Ground-space overlaps and the gap of a qutrit chain with a matrix-product ground state

On an infinite chain with the states |0⟩, |1⟩, |2⟩, Ω has amplitudes ⋯A(s₁)A(s₂)⋯, where
A(0) = [[1,−1], [−2,−1]]
A(1) = [[1,1], [2,−1]]
A(2) = [[1,2], [−1,2]]
In H = Σhᵢ, each h projects 2 adjacent sites on the kernel of their density matrix in Ω. Bound the bulk gap Δ.

All bounds are rounded outwards (lower ones down, upper ones up). Percentages come from the printed bounds.

The entries of A(s₁)A(s₂) give the 2-site states that occur in Ω:
(1,1): 3|00⟩ − |01⟩ + 2|02⟩ − |10⟩ + 3|11⟩ − 3|20⟩ + 5|21⟩ − |22⟩
(1,2): 2|01⟩ − 2|10⟩ + 4|12⟩ − 3|20⟩ − |21⟩ + 6|22⟩
(2,1): −4|01⟩ − |02⟩ + 4|10⟩ + 3|12⟩ − 5|20⟩ + 3|21⟩ − 3|22⟩
(2,2): 3|00⟩ − |01⟩ − 6|02⟩ − |10⟩ + 3|11⟩ + 2|12⟩ − |20⟩ − 3|21⟩ + 2|22⟩
They span 4 of 9 dimensions. Products of length 2 span all 2×2 matrices and 3 sites have exactly 4 zero-energy states. So on any longer stretch those differ only by their end indices, and Ω is the infinite chain's only one.

Lower bounds. Let εₘ be the least nonzero level of m consecutive terms with open ends. Terms more than 1 apart commute, so their products are ≥ 0, and ‖h‖ ≤ 1. Squaring the block and adding its translates, as Knabe did, then gives Δ ≥ (mεₘ − 1)/(m − 1). Gosset and Mozgunov's weights j(m + 1 − j) on the terms give (35/32)(ε₅ − 1/7) at m = 5. A semidefinite program also finds a γ for which H² − γH splits into positive m-term pieces and positive distant products, so Δ ≥ γ.
m | largest matrix | εₘ ≥ | Knabe | Gosset–Mozgunov | unknowns in the program | γ | seconds
2 | 27 | 0.2131 | none | none | 15 | fails (≈ −0.18) | 0.01
3 | 81 | 0.2293 | none | none | 276 | 0.219 | 0.09
4 | 243 | 0.2350 | none | 1/24 | 3003 | 0.2427 | 9
5 | 729 | 0.2389 | 0.0486 | 0.105 | – | not run | 0.5

The transfer map E(X) = ΣA(s)XA(s)ᵀ is [[3,2,2,6], [−1,0,2,4], [−1,2,0,4], [9,−2,−2,6]] on X₁₁,X₁₂,X₂₁,X₂₂. From (x + 2)(x − 12)(x² + x + 14) = 0 its top eigenvalue is λ = 12, with left eigenvector L = diag(1, 1) and right R = [[38,15], [15,47]]. The next in modulus is 3.74e^(±0.54πi), so the correlation length is 0.858.

Inner products of n-site ground states are entries of Eⁿ:
E²: [[59,−2,−2,70], [31,−6,−10,26], [31,−10,−6,26], [85,2,2,74]]
E³: [[811,−26,−26,758], [343,−10,−2,278], [343,−2,−10,278], [917,26,26,970]]
E⁴: [[9307,54,54,9206], [3543,126,110,3678], [3543,110,126,3678], [11429,−54,−54,11530]]
They fix δ = ‖G_XY G_YZ − G_XYZ‖, where G projects on the zero-energy states of adjacent stretches X, Y, Z. Following Fannes, Nachtergaele and Werner, cover the chain by blocks XY of m terms, s = |X| = |Z| sites apart. Each is at least εₘ(1 − G), and those projectors add up to an operator with gap at least 1 − 2δ. Averaging over the s placements gives Δ ≥ (s/m)εₘ(1 − 2δ):
2+1+2 sites: δ ≤ 0.608, no bound
2+2+2 sites: δ ≤ 0.125, Δ ≥ (2/3)·0.2293·0.75 ≥ 0.114
3+2+3 sites: δ ≤ 0.12, Δ ≥ (3/4)·0.2350·0.76 ≥ 0.133
3+3+3 sites: δ ≤ 0.0587, Δ ≥ (3/5)·0.2389·0.8826 ≥ 0.126
Nachtergaele's martingale method instead sorts an excitation by the leftmost site Z at which it leaves the ground space. If YZ has n sites and m terms, X is infinite and δ√n < 1, then Δ ≥ εₘ(1 − δ√n)²/m:
∞+2+1 sites: δ ≤ 0.132, δ√3 ≤ 0.229, Δ ≥ 0.2131·0.771²/2 ≥ 0.0633
∞+3+1 sites: δ ≤ 0.0599, δ√4 ≤ 0.12, Δ ≥ 0.2293·0.88²/3 ≥ 0.0591
∞+4+1 sites: δ ≤ 0.0144, δ√5 ≤ 0.033, Δ ≥ 0.2350·0.967²/4 ≥ 0.0549
∞+5+1 sites: δ ≤ 0.00528, δ√6 ≤ 0.013, Δ ≥ 0.2389·0.987²/5 ≥ 0.0465

One site has density matrix [[157,−57,−52], [−57,127,41], [−52,41,226]]/510. A single mode Σₓe^(ikx)(Oₓ − ⟨O⟩)Ω is orthogonal to Ω, so Δ is at most its energy f/S, where f and S are the Fourier sums over all x of ⟨O₀†HOₓ⟩ and of the connected Cₓ = ⟨O₀†Oₓ⟩. Cₓ and S come from unrounded values:
O | ⟨O⟩ | C₀, C₁, C₂ | f | k | S | Δ ≤
|0⟩⟨0| | 157/510 | 0.213, −0.0323, 0.00348 | 0.26875 − 0.00067632 cos k | π | 0.27829 | 0.969
|0⟩⟨1| | −19/170 | 0.237, −0.0706, 0.0147 | 0.245 − 0.0582 cos k | π | 0.409 | 0.742
|0⟩⟨2| | −26/255 | 0.433, 0.0402, −0.0267 | 0.4849 + 0.04176 cos k | π/2 | 0.4914 | 0.987
|1⟩⟨0| | −19/170 | 0.295, −0.0706, 0.0147 | 0.3631 − 0.07554 cos k | π | 0.4677 | 0.938
|1⟩⟨1| | 127/510 | 0.187, 0.000489, −0.0000350 | 0.2916 + 0.04260 cos k | π | 0.1861 | 1.34
|1⟩⟨2| | 41/510 | 0.437, 0.00391, −0.0313 | 0.49844 + 0.018059 cos k | π/2 | 0.50602 | 0.986
|2⟩⟨0| | −26/255 | 0.297, 0.0402, −0.0267 | 0.283 + 0.0721 cos k | π/2 | 0.356 | 0.795
|2⟩⟨1| | 41/510 | 0.243, 0.00391, −0.0313 | 0.2224 + 0.007837 cos k | π/2 | 0.3119 | 0.714
|2⟩⟨2| | 113/255 | 0.247, −0.0411, −0.00119 | 0.300 − 0.0711 cos k | 2π/3 | 0.298 | 1.13
Optimizing a plane wave of one tensor that replaces the A's on 1, 2, 3, 4, 5 sites (8, 24, 72, 216, 648 parameters, 3 s) gives Δ ≤ 0.269, 0.2464, 0.2451, 0.2450, 0.2449 at k = 13π/24, 9π/16, 9π/16, 9π/16, 9π/16.

So 0.2427 ≤ Δ ≤ 0.2449, a width of 0.90% of the upper bound. Overlapping blocks reach 54% of the upper bound, and the martingale method 26%.